The lowest band of a two-dimensional electron in a reversing magnetic field

H = −∂²/∂x² + (−i∂/∂y − A(x))² + V(x) acts in the continuum plane. The field B = A′ is −1 for x < 0, 2 for 0 < x < 1.5, 0 for 1.5 < x < 2.5 and 1 for x > 2.5, and A(0) = 0. V is −0.5 for 0 < x < 1.5, and otherwise 0. Enclose E, the bottom of the spectrum.

Bounds are rounded outwards (lower ones down, upper ones up), and the least values of G and the parabolas' minima are rounded down. Gaps come from the printed numbers.

Here A = −x, 2x, 3 and x + 0.5 in turn. For ψ = e^(iky)f(x), the potential for f is (A − k)² + V, with lowest level E(k). The commutator of the two velocities gives H ≥ B + V ≥ −1. Keeping some kinetic energy, H ≥ −0.9975∂²/∂x² + 0.05B + V, a potential with steps −0.05, −0.4, 0 and 0.05 whose spectrum starts above −0.084.

From above, take f = 6 − x − x² on −3 < x < 2, and 0 elsewhere.
x | ∫f² | ∫f′² | ∫Af² | ∫A²f²
−3 to 0 | 711/10 | 21 | 1431/20 | 3564/35
0 to 1.5 | 1287/40 | 21/2 | 11529/320 | 66501/1120
1.5 to 2 | 107/120 | 61/6 | 107/40 | 321/40
The best k is ⟨A⟩ ≈ 1.05843, with energy 0.4000 + 1.6246 − 1.1203 − 0.1544 (the last from V), so E ≤ 0.750.

At k = 0.9, for any continuous F, expanding ∫(f′ + Ff)² ≥ 0 bounds E(k) by the least of G = F′ − F² + (A − 0.9)² + V.
x | F | G | least
below −2 | 0.5 + 0.9x | 1.46 + 0.9x + 0.19x² | 0.394
−2 to −1.5 | 0.46 + 0.88x | 1.4784 + 0.9904x + 0.2256x² | 0.400
−1.5 to −1 | 0.28 + 0.76x | 1.4916 + 1.3744x + 0.4224x² | 0.380
−1 to −0.5 | 0.12 + 0.6x | 1.3956 + 1.656x + 0.64x² | 0.379
−0.5 to 0 | −0.04 + 0.28x | 1.0884 + 1.8224x + 0.9216x² | 0.407
0 to 0.5 | −0.04 + 1.16x | 1.4684 − 3.5072x + 2.6544x² | 0.378
0.5 to 1 | −0.1 + 1.28x | 1.58 − 3.344x + 2.3616x² | 0.396
1 to 1.5 | 0.1 + 1.08x | 1.38 − 3.816x + 2.8336x² | 0.397
1.5 to 2 | 3.34 − 1.08x | −7.8256 + 7.2144x − 1.1664x² | 0.371
2 to 2.5 | 6.46 − 2.64x | −39.9616 + 34.1088x − 6.9696x² | 0.377
above 2.5 | −2.64 + x | −5.8096 + 4.48x | 5.390
So E(0.9) ≥ 0.371, against an uncertified estimate of 0.628.

Outside −2.5 ≤ k ≤ 5.5, |A − k| ≥ 2.5 for 0 ≤ x ≤ 2.5. Any zero of A − k then has 2.5 magnetic lengths of uniform field on each side. Cut out with Neumann ends, that oscillator starts above 0.98|B|, and the potential is higher everywhere else, so E(k) ≥ 0.98. In between, E(k) − k² is a minimum of functions linear in k, so it's concave and lies above its chords. Fine step potentials bound E(k) at each node:
k | E(k) ≥ | parabola below E back to the last node (rounded) | its minimum
−2.5 | 10.088 | – | –
0.3 | 0.869 | k² − 1.0925k + 1.1068 | 0.869 at 0.3
0.8 | 0.635 | k² − 1.5680k + 1.2494 | 0.634 at 0.78
0.91 | 0.628 | k² − 1.7736k + 1.4139 | 0.627 at 0.89
1 | 0.632 | k² − 1.8656k + 1.4976 | 0.627 at 0.933
1.4 | 0.732 | k² − 2.1500k + 1.7820 | 0.626 at 1.08
2 | 0.914 | k² − 3.0967k + 3.1073 | 0.709 at 1.55
2.6 | 0.765 | k² − 4.8483k + 6.6107 | 0.734 at 2.42
2.9 | 0.681 | k² − 5.7800k + 9.0330 | 0.680 at 2.89
3.2 | 0.673 | k² − 6.1267k + 10.0383 | 0.654 at 3.06
3.7 | 0.798 | k² − 6.6500k + 11.7130 | 0.657 at 3.33
4.5 | 0.977 | k² − 7.9763k + 16.6201 | 0.714 at 3.99
5.5 | 0.999 | k² − 9.9780k + 25.6280 | 0.737 at 4.99
The weakest stretch, 1 to 1.4, gives E ≥ 0.626.

Finite elements at k = 0.911 give E ≤ 0.62837. Adding nodes where the bound is weakest, with each E(k) bounded to five places:
nodes | weakest k | lower | gap/max abs(B) | seconds
2 | 2.07 | −11 | 5.8 | 1
4 | 0.77 | −0.6 | 0.61 | 2
7 | 0.60 | 0.47 | 0.079 | 3
11 | 0.82 | 0.599 | 0.015 | 4
16 | 0.92 | 0.62825 | 6.0e-5 | 5
With 16 nodes, the parabolas stay above the unrounded upper bound outside [0.89, 0.93], so any minimizing k lies there.

At k = 0.911, ⟨x⟩ ≈ −0.36, ⟨(A − k)²⟩ ≈ 0.416 and E″ ≈ 1.1, and the regions hold 0.6472, 0.3462, 0.0065 and 1.0e-4 of the state (uncertified). The band dips at least 0.371 below the bulk Landau level 1.